Slowest relaxation of exchange of quanta between equally spaced levels

N particles react by
A + C ⇌ 2B, k = 4 forward, 3 back
A + D ⇌ B + C, k = 2 forward, 9 back
A + E ⇌ B + D, k = 2 forward, 3 back
A + E ⇌ 2C, k = 1 forward, 9 back
A + F ⇌ B + E, k = 1 forward, 1 back
A + F ⇌ C + D, k = 1 forward, 2 back
B + D ⇌ 2C, k = 1 forward, 6 back
B + E ⇌ C + D, k = 1 forward, 2 back
B + F ⇌ C + E, k = 3 forward, 4 back
B + F ⇌ 2D, k = 9 forward, 4 back
C + E ⇌ 2D, k = 3 forward, 1 back
C + F ⇌ D + E, k = 9 forward, 2 back
D + F ⇌ 2E, k = 3 forward, 2 back
at rates k·nn′/N, or k·n(n − 1)/N for like reactants. Bound the master equation's least nonzero decay rate Δ, over all compositions, as N → ∞.

All bounds are rounded outwards (lower ones down, upper ones up). The percentage width comes from the printed bounds.

Write dp/dt = −Hp/N. Detailed balance holds at A:B:C:D:E:F = 3:2:1:3:3:2, so H is similar to a sum of positive terms hᵢⱼ, one for each pair of particles. It conserves n(B) + 2n(C) + 3n(D) + 4n(E) + 5n(F). Two particles: H = [[4,−6], [−4,6]] on AC,BB; H = [[2,−9], [−2,9]] on AD,BC; H = [[3,−3,−18], [−2,4,−12], [−1,−1,30]] on AE,BD,CC; H = [[2,−1,−2], [−1,2,−2], [−1,−1,4]] on AF,BE,CD; H = [[12,−4,−8], [−3,7,−2], [−9,−3,10]] on BF,CE,DD; H = [[9,−2], [−9,2]] on CF,DE; H = [[3,−4], [−3,4]] on DF,EE; and H = 0 on any other pair. So a pair term has norm 31.

Upper bounds. The fractions obey a′ = −4ac − 2ad − 3ae − 2af + 3b² + 9bc + 3bd + be + 9c² + 2cd, b′ = 8ac + 2ad + 2ae + af − 6b² − 9bc − 4bd − 2be − 12bf + 6c² + 2cd + 4ce + 4d², c′ = −4ac + 2ad + 2ae + af + 3b² − 9bc + 2bd + be + 3bf − 30c² − 4cd − 7ce − 9cf + d² + 2de, d′ = −2ad + 2ae + af + 9bc − 4bd + be + 18bf + 6c² − 4cd + 6ce + 9cf − 10d² − 2de − 3df + 2e², e′ = −3ae + af + 3bd − 2be + 3bf + 9c² + 2cd − 7ce + 9cf + d² − 2de + 6df − 4e², f′ = −2af + be − 12bf + 2cd + 4ce − 9cf + 4d² + 2de − 3df + 2e². Near an equilibrium, linear observables are eigenfunctions up to an error of order 1/√N, so each nonzero eigenvalue x of the linearized dynamics is at least Δ. Among the species present, its matrix is minus the Jacobian. For absent species it is instead minus the rate matrix of one such particle in that background, which counts as lost when a reaction leaves two of them. A search for equilibria with low x gave these examples. By composition A:B:C:D:E:F,
1:0:0:0:0:0 has [[0,0,0,0,0,0], [0,0,0,0,0,0], [0,0,4,0,0,0], [0,0,0,2,0,0], [0,0,0,0,3,0], [0,0,0,0,0,2]], x²(x − 2)²(x − 3)(x − 4) = 0, so Δ ≤ 2.
0:0:0:0:0:1 has [[2,0,0,0,0,0], [0,12,0,0,0,0], [0,0,9,0,0,0], [0,0,0,3,0,0], [0,0,0,0,0,0], [0,0,0,0,0,0]], x²(x − 2)(x − 3)(x − 9)(x − 12) = 0, so Δ ≤ 2.
1536:256:32:24:6:1 has [[196,−1902,3216,2240,4352,3072], [−317,3480,−10440,−2304,−2688,1536], [67,−1305,10515,−3516,−3152,−2016], [35,−216,−2637,4719,−3496,−6360], [17,−63,−591,−874,5440,−2736], [2,6,−63,−265,−456,6504]]/1855, so Δ ≤ 2.055.
3:2:1:3:3:2 has [[23,−33,−30,−2,7,6], [−22,75,−36,−24,−6,21], [−10,−18,141,−18,−7,0], [−2,−36,−54,90,−20,−39], [7,−9,−21,−20,50,−36], [4,21,0,−26,−24,48]]/14, x²(5488x⁴ − 167384x³ + 1825264x² − 8386910x + 13695975) = 0, so Δ ≤ 4.121.
3:4:4:24:48:64 has [[336,−180,−144,−14,5,6], [−240,1044,−276,−190,−14,45], [−192,−276,1296,−142,−30,21], [−112,−1140,−852,806,−178,−39], [80,−168,−360,−356,477,−195], [128,720,336,−104,−260,162]]/147, so Δ ≤ 2.762.

Lower bounds. H² sums products of pair terms that coincide (≥ 0), share one particle (T) or are disjoint (R ≥ 0). If T + tR ≥ κH for n particles and some fixed t, averaging over the n-subsets of N particles gives T + tR(n − 3)/(N − 3) ≥ κH(N − 2)/(n − 2). For large N the left side is at most H², so Δ ≥ κ/(n − 2). For n = 3, κ is the least generalized eigenvalue away from the zero mode. On the worst classes of connected states on which H acts:
AAD,ABC,BBB: H = [[4,−9,0], [−4,13,−18], [0,−4,18]], T = [[8,−54,162], [−24,138,−378], [16,−84,216]], κ² − 14κ − 12 = 0, κ = 7 − √61
AAE,ABD,ACC,BBC: H = [[6,−3,−18,0], [−4,6,−12,−18], [−2,−1,38,−6], [0,−2,−8,24]], T = [[18,−15,−198,162], [−20,40,60,−270], [−22,5,530,−294], [24,−30,−392,402]], 5κ³ − 147κ² + 864κ − 860 = 0, κ = 1.250
AAF,ABE,ACD,BBD,BCC: H = [[4,−1,−2,0,0], [−2,5,−2,−6,−18], [−2,−1,10,−6,−18], [0,−2,−4,14,−12], [0,−1,−2,−2,48]], T = [[8,−5,−16,18,54], [−10,19,44,−60,−288], [−16,22,84,−42,−756], [12,−20,−28,128,−264], [6,−16,−84,−44,1254]], 36κ⁴ − 1381κ³ + 11655κ² − 17936κ + 5598 = 0, κ = 0.4222
AEF,BDF,BEE,CCF,CDE,DDD: H = [[5,−3,−2,−18,−2,0], [−2,19,−4,−12,−4,−24], [−1,−3,8,0,−2,0], [−1,−1,0,48,−2,0], [−1,−3,−2,−18,13,−6], [0,−9,0,0,−3,30]], T = [[13,−39,−6,−324,26,84], [−26,336,−68,−324,32,−648], [−3,−51,40,90,−18,84], [−18,−27,10,1242,−94,36], [13,24,−18,−846,132,−156], [21,−243,42,162,−78,600]], κ = 0.3525
AFF,BEF,CDF,CEE,DDE: H = [[4,−1,−2,0,0], [−2,14,−2,−8,−8], [−2,−1,16,−4,−4], [0,−3,−3,18,−2], [0,−9,−9,−6,14]], T = [[8,−14,−28,16,16], [−28,61,50,−96,−32], [−28,25,170,−76,−60], [12,−36,−57,210,−18], [36,−36,−135,−54,94]], 55κ⁴ − 1442κ³ + 11157κ² − 22010κ − 4784 = 0, κ = −0.1971
That proves nothing.
For n = 4, t = 1, κ is the least generalized eigenvalue away from the zero mode. On the worst classes of connected states on which H acts:
AAAD,AABC,ABBB: H = [[6,−9,0], [−6,17,−18], [0,−8,18]], T + R = [[24,−108,162], [−72,308,−450], [48,−200,288]], κ² − 20κ − 8 = 0, κ = 10 − 6√3
AAAE,AABD,AACC,ABBC,BBBB: H = [[9,−3,−18,0,0], [−6,8,−12,−18,0], [−3,−1,46,−6,0], [0,−4,−16,28,−36], [0,0,0,−4,36]], T + R = [[54,−30,−396,162,0], [−60,88,120,−378,648], [−66,10,1188,−366,216], [72,−84,−976,798,−1944], [0,16,64,−216,1080]], 6κ⁴ − 447κ³ + 10100κ² − 71628κ + 115008 = 0, κ = 2.251
the 8 states connected to AEFF: κ = 1.272
AFFF,BEFF,CDFF,CEEF,DDEF,DEEE: H = [[6,−1,−2,0,0,0], [−3,26,−2,−8,−8,0], [−3,−1,28,−4,−4,0], [0,−6,−6,27,−2,−6], [0,−18,−18,−6,20,−12], [0,0,0,−9,−6,18]], T + R = [[24,−28,−56,16,16,0], [−84,410,100,−264,−176,144], [−84,50,628,−160,−132,72], [36,−198,−240,606,24,−180], [108,−396,−594,72,436,−336], [0,162,162,−270,−168,300]], κ = 1.546
That proves nothing.

Lower bounds on Δ as n grows. Knabe's version uses only the n-particle gap ε and the pair term's norm, and the other columns are κ/(n − 2):
n | largest matrix | gap ε of H ≥ | Knabe (ε − 31)/(n − 2) | t = 0 | t = 1 | t = 100 | seconds
3 | 6 | 4.453 | none | fails (≈ −0.81) | fails (≈ −0.81) | fails (≈ −0.81) | 0.06
4 | 12 | 6.039 | none | fails (≈ −0.20) | fails (≈ −0.20) | fails (≈ −0.20) | 0.09
5 | 20 | 7.83 | none | 0.156 | 0.156 | 0.156 | 0.2
7 | 49 | 11.66 | none | 0.568 | 0.568 | 0.568 | 0.4
10 | 141 | 17.2 | none | 0.901 | 0.901 | 0.901 | 1

So 0.901 ≤ Δ ≤ 2, a width of 55% of the upper bound. A worst state (uncertified) at n = 10, t = 100 has mean composition 86:6:≈0:8:≈0:≈0%, against 100:0:0:0:0:0% for the nearest tied best equilibrium above.